Where are the electrons of Fm¹⁶⁺?

The fermium ion Fm¹⁶⁺ has 84 electrons and a fixed nucleus, with H = Σᵢ(−½∇ᵢ² − 100/rᵢ) + W (continuum, nonrelativistic, atomic units), where W sums 1/rᵢⱼ over 3486 pairs. Let n count the electrons within R of the nucleus. Bound ⟨n⟩ in an exact ground state, of energy E, for R = 0.02, 0.067, 0.17, 0.47 and 1.2 bohr.

Bounds are rounded outwards (lower ones down, upper ones up). The gap and percentages come from the printed numbers.

The Hartree–Fock determinant [Xe] 4f¹⁴ 5d¹⁰ 5f⁶ ⁷F gives E ≤ −31207. So for any number t, a lower bound L on H + tn gives, in the ground state, t⟨n⟩ ≥ L − E ≥ L + 31207. Smearing the 84 electrons to Gaussians of width s lowers their repulsion, and their difference from a screening charge (charges q shaped like exp(−r²/a²)) has a positive Coulomb energy. Dropping that square gives Onsager's inequality W ≥ Σᵢu(rᵢ) − D, with u(r) = maxₛ[Σq erf(r/√(a² + s²))/r − 1/(√(2π)s)] and D = ΣΣqq′/√(π(a² + a′²)). That leaves independent electrons, whose lowest levels we add up. At t = 0, (q, a) = (3.3, 0.02), (13.5, 0.07), (34, 0.21), (32.8, 0.56) gives D ≤ 11056.13 (the unrounded sum of self-energies near 217, 1039, 2196, 766 and cross terms near 691, 600, 218, 2340, 885, 2104). At a few radii, with one term for each Gaussian and the smeared electron's self-energy last, adding the terms as rounded:

r | best s | u(r) | screened charge 100 − ru
0.01 | 0.011 | 153 + 214 + 182 + 66 − 36 = 579 | 94.2
0.03 | 0.016 | 99 + 200 + 181 + 66 − 25 = 521 | 84.4
0.1 | 0.035 | 33.0 + 125.4 + 167.8 + 65.3 − 11.4 = 380.1 | 62.0
0.3 | 0.082 | 11.0 + 45.0 + 106.6 + 59.8 − 4.9 = 217.5 | 34.8
1 | 0.31 | 3.30 + 13.50 + 33.99 + 31.91 − 1.29 = 81.41 | 18.6

Lower bounds on the filled levels of −½∇² − 100/r + u are 1s² −4435.94, 2s² −798.02, 2p⁶ −776.67, 3s² −217.81, 3p⁶ −206.75, 3d¹⁰ −185.47, 4s² −66.92, 4p⁶ −61.54, 4d¹⁰ −51.30, 4f¹⁴ −37.01, 5s² −23.98, 5p⁶ −21.69, 5d¹⁰ −17.53, 5f⁶ −12.30, so E ≥ −20620.18 − 11056.13 ≥ −31677. That gap, 470 or 1.5% of the upper bound's size, gets divided by t, so t can't be small, while a large t distorts the atom.

The term tn is a barrier of radius R for t > 0, which bounds the count from below, and a well for t < 0, which bounds it from above. The screening is refitted each time. The table has the best t tried from a round series, and, if that gives information, a smaller and a larger one.

R | t | L | count
0.02 | 1000 | −29758 | ≥ 1.4
0.02 | 2000 | −28032 | ≥ 1.5
0.02 | 5000 | −24286 | ≥ 1.3
0.02 | −1000 | −33804 | ≤ 2.6
0.02 | −2000 | −36177 | ≤ 2.5
0.02 | −5000 | −45568 | ≤ 2.9
0.067 | 200 | −29765 | ≥ 7.2
0.067 | 500 | −27250 | ≥ 7.9
0.067 | 1000 | −24239 | ≥ 6.9
0.067 | −200 | −33787 | ≤ 12.9
0.067 | −500 | −37401 | ≤ 12.4
0.067 | −1000 | −44768 | ≤ 13.6
0.17 | 70 | −29813 | ≥ 19.9
0.17 | 150 | −27888 | ≥ 22.1
0.17 | 300 | −25129 | ≥ 20.2
0.17 | −70 | −33718 | ≤ 35.9
0.17 | −150 | −36333 | ≤ 34.2
0.17 | −300 | −42060 | ≤ 36.2
0.47 | 20 | −30493 | ≥ 35.7
0.47 | 50 | −28870 | ≥ 46.7
0.47 | 100 | −26778 | ≥ 44.2
0.47 | −20 | −32912 | ≤ 85.3 (no information)
0.47 | −50 | −34910 | ≤ 74.1
0.47 | −100 | −38760 | ≤ 75.6
1.2 | 20 | −30138 | ≥ 53.4
1.2 | 50 | −28263 | ≥ 58.8
1.2 | 100 | −25695 | ≥ 55.1
1.2 | −700 | −90462 | ≤ 84.7 (no information)

For the barrier of height 2000 and radius 0.02, (q, a) = (2.9, 0.022), (13.5, 0.072), (34.3, 0.21), (33, 0.57) gives D ≤ 10798.30 and, per electron, the lower bounds 1s² −3073.42, 2p⁶ −719.69, 2s² −689.59, 3s² −194.74, 3p⁶ −192.85, 3d¹⁰ −188.96, 4s² −60.94, 4p⁶ −58.03, 4d¹⁰ −52.54, 4f¹⁴ −38.18, 5s² −22.29, 5p⁶ −20.75, 5d¹⁰ −17.87, 5f⁶ −12.53, so H + tn ≥ −17233.28 − 10798.30 ≥ −28032. Hence ⟨n⟩ ≥ (−28032 + 31207)/2000 ≥ 1.5.

For the well of depth 2000 and radius 0.02, (q, a) = (4.1, 0.019), (13.3, 0.07), (33.8, 0.21), (32.4, 0.56) gives D ≤ 11355.92 and, per electron, the lower bounds 1s² −6003.44, 2p⁶ −897.30, 2s² −870.37, 3p⁶ −234.28, 3s² −232.60, 3d¹⁰ −181.88, 4s² −70.81, 4p⁶ −68.89, 4d¹⁰ −50.26, 4f¹⁴ −36.01, 5s² −25.09, 5p⁶ −23.72, 5d¹⁰ −17.29, 5f⁶ −12.12, so H + tn ≥ −24820.92 − 11355.92 ≥ −36177. Hence ⟨n⟩ ≤ (−36177 + 31207)/(−2000) ≤ 2.5.

Taking the best rows, and that the count lies between 0 and 84:

R | subshells with ⟨r⟩ < R | determinant's count | certified count | enclosed charge 100 − ⟨n⟩
0.02 | 1s | 2.0 | 1.5 to 2.5 | 97.5 to 98.5
0.067 | 1s 2s 2p | 9.9 | 7.9 to 12.4 | 87.6 to 92.1
0.17 | 1s 2s 2p 3s 3p 3d | 27.5 | 22.1 to 34.2 | 65.8 to 77.9
0.47 | 1s 2s 2p 3s 3p 3d 4s 4p 4d 4f | 59.9 | 46.7 to 74.1 | 25.9 to 53.3
1.2 | 1s 2s 2p 3s 3p 3d 4s 4p 4d 4f 5s 5p 5d 5f | 83.0 | 58.8 to 84.0 | 16.0 to 41.2

The intervals span 50%, 45%, 44%, 46% and 30% of the determinant's counts. On average at most 25.2 electrons lie beyond 1.2 bohr.